A massless particle in a sum of two powers in one dimension: local-energy bounds for a nonlocal operator

In the continuum in one dimension (ħ = c = 1), H = |p| + V(r), where |p| = √(−∇²), r = |x| and V = r^(3/2) + 15r. Bound the lowest level E for even parity and odd parity. Gaps are relative to the kinetic energy.

Bounds are rounded outwards (lower ones down, upper ones up). Gaps come from the printed numbers.

Dividing out x turns the odd sector into the radial problem in D = 3 dimensions, and the even one has D = 1. The kernel of |p| is negative off the diagonal, so Barta's inequality survives: E ≥ inf L, with L = V + (|p|ψ)/ψ, for any positive ψ. Take ψ = z^h Q(z), with z = a²/(a² + r²), h = (D + 1)/2 and a polynomial Q. Since z^h is the Poisson kernel, |p| acts on it by a derivative in a, and further derivatives give |p|z^(h+j) = z^h Tⱼ(z)/a, with T₀ = 2hz − 1 and Tⱼ₊₁ = Tⱼ + [Tⱼ/2 − (1 − z)(hTⱼ + zTⱼ′)]/(h + j). For each number of terms, a is chosen anew and linear programs choose Q, which is rounded to integers, and interval arithmetic proves each infimum. The tables show L at a few radii, the Ritz upper bound from the same functions, and the gap between the two bounds.

For even parity, D = 1, and the recursion starts with T₀ = −1 + 2z, T₁ = −1/2 − 2z + 4z², T₂ = −3/8 − 3z/4 − 3z² + 6z³ and T₃ = −5/16 − z/2 − z² − 4z³ + 8z⁴.
- a = 0.25 and Q = 1 give L = V + (−4 + 8z) ≥ 3.87, tightest at r ≈ 0.25. This ψ has ⟨|p|⟩ = 2 and ⟨V⟩ ≈ 2.4757.
- a = 0.2 and Q = 7 − 5z + 2z² give L = V + (−105 + 450z − 520z² + 240z³)/(4Q) ≥ 4.06, tightest at r ≈ 0 and 0.17.
- a = 0.3 and Q = 1 + 34z − 43z² + 20z³ give L = V + (−325 − 1750z + 9800z² − 13520z³ + 6400z⁴)/(12Q) ≥ 4.18, tightest at r ≈ 0.16.
- a = 0.25 and Q = 2 + 224z − 625z² + 888z³ − 648z⁴ + 193z⁵ give L ≥ 4.278, tightest at r ≈ 0, 0.098 and 0.22.
- With two terms the search removed under 15% of the error, so no bound is listed.
terms | L(0.02) | L(0.06) | L(0.12) | L(0.25) | L(0.6) | lower | upper | gap | lower bound's time
1 | 4.25 | 4.48 | 4.34 | 3.88 | 6.65 | 3.87 | 4.476 | 28% | 10 ms
3 | 4.28 | 4.30 | 4.12 | 4.14 | 6.97 | 4.06 | 4.416 | 16% | 0.3 s
4 | 4.43 | 4.50 | 4.25 | 4.31 | 4.38 | 4.18 | 4.344 | 7.5% | 0.3 s
6 | 4.463 | 4.367 | 4.294 | 4.287 | 4.394 | 4.278 | 4.3430 | 3.0% | 0.4 s
With up to eight terms Ritz reaches 4.3430, which leaves a gap of 3.0% of the kinetic energy, itself about 2.19.

For odd parity, D = 3, and the recursion starts with T₀ = −1 + 4z, T₁ = −1/4 − 2z + 6z², T₂ = −1/8 − z/2 − 3z² + 8z³ and T₃ = −5/64 − z/4 − 3z²/4 − 4z³ + 10z⁴.
- a = 0.3 and Q = 1 give L = V + (−10 + 40z)/3 ≥ 7.7, tightest at r ≈ 0.39. This ψ has ⟨|p|⟩ = 5 and ⟨V⟩ ≈ 3.9650.
- a = 0.4 and Q = 5 + 4z give L = V + (−15 + 30z + 60z²)/Q ≥ 8.33, tightest at r ≈ 0 and 0.37.
- a = 0.25 and Q = 15 − 21z + 10z² give L = V + (−44 + 388z − 624z² + 320z³)/Q ≥ 8.55, tightest at r ≈ 0.15 and 0.38.
- a = 0.4 and Q = 1 + 941z − 1209z² + 570z³ give L = V + (−20745 − 226560z + 1415280z² − 1912320z³ + 912000z⁴)/(64Q) ≥ 8.64, tightest at r ≈ 0 and 0.28.
- a = 0.3 and Q = 4 + 868z − 2772z² + 3986z³ − 2822z⁴ + 799z⁵ give L ≥ 8.768, tightest at r ≈ 0.11, 0.24 and 0.48.
terms | L(0.05) | L(0.15) | L(0.3) | L(0.6) | L(1.5) | lower | upper | gap | lower bound's time
1 | 10.40 | 9.64 | 8.00 | 8.80 | 21.52 | 7.7 | 8.965 | 28% | 9 ms
2 | 8.90 | 9.06 | 8.47 | 9.45 | 21.92 | 8.33 | 8.876 | 12% | 0.2 s
3 | 9.80 | 8.58 | 8.66 | 9.53 | 21.99 | 8.55 | 8.885 | 7.5% | 0.3 s
4 | 9.11 | 8.91 | 8.65 | 9.14 | 16.27 | 8.64 | 8.812 | 3.9% | 0.4 s
6 | 8.950 | 8.798 | 8.794 | 8.899 | 15.684 | 8.768 | 8.8111 | 0.97% | 0.6 s
With up to eight terms Ritz reaches 8.8109, which leaves a gap of 0.96% of the kinetic energy, itself about 4.45.

The step from even parity to odd parity is between 4.42 and 4.54.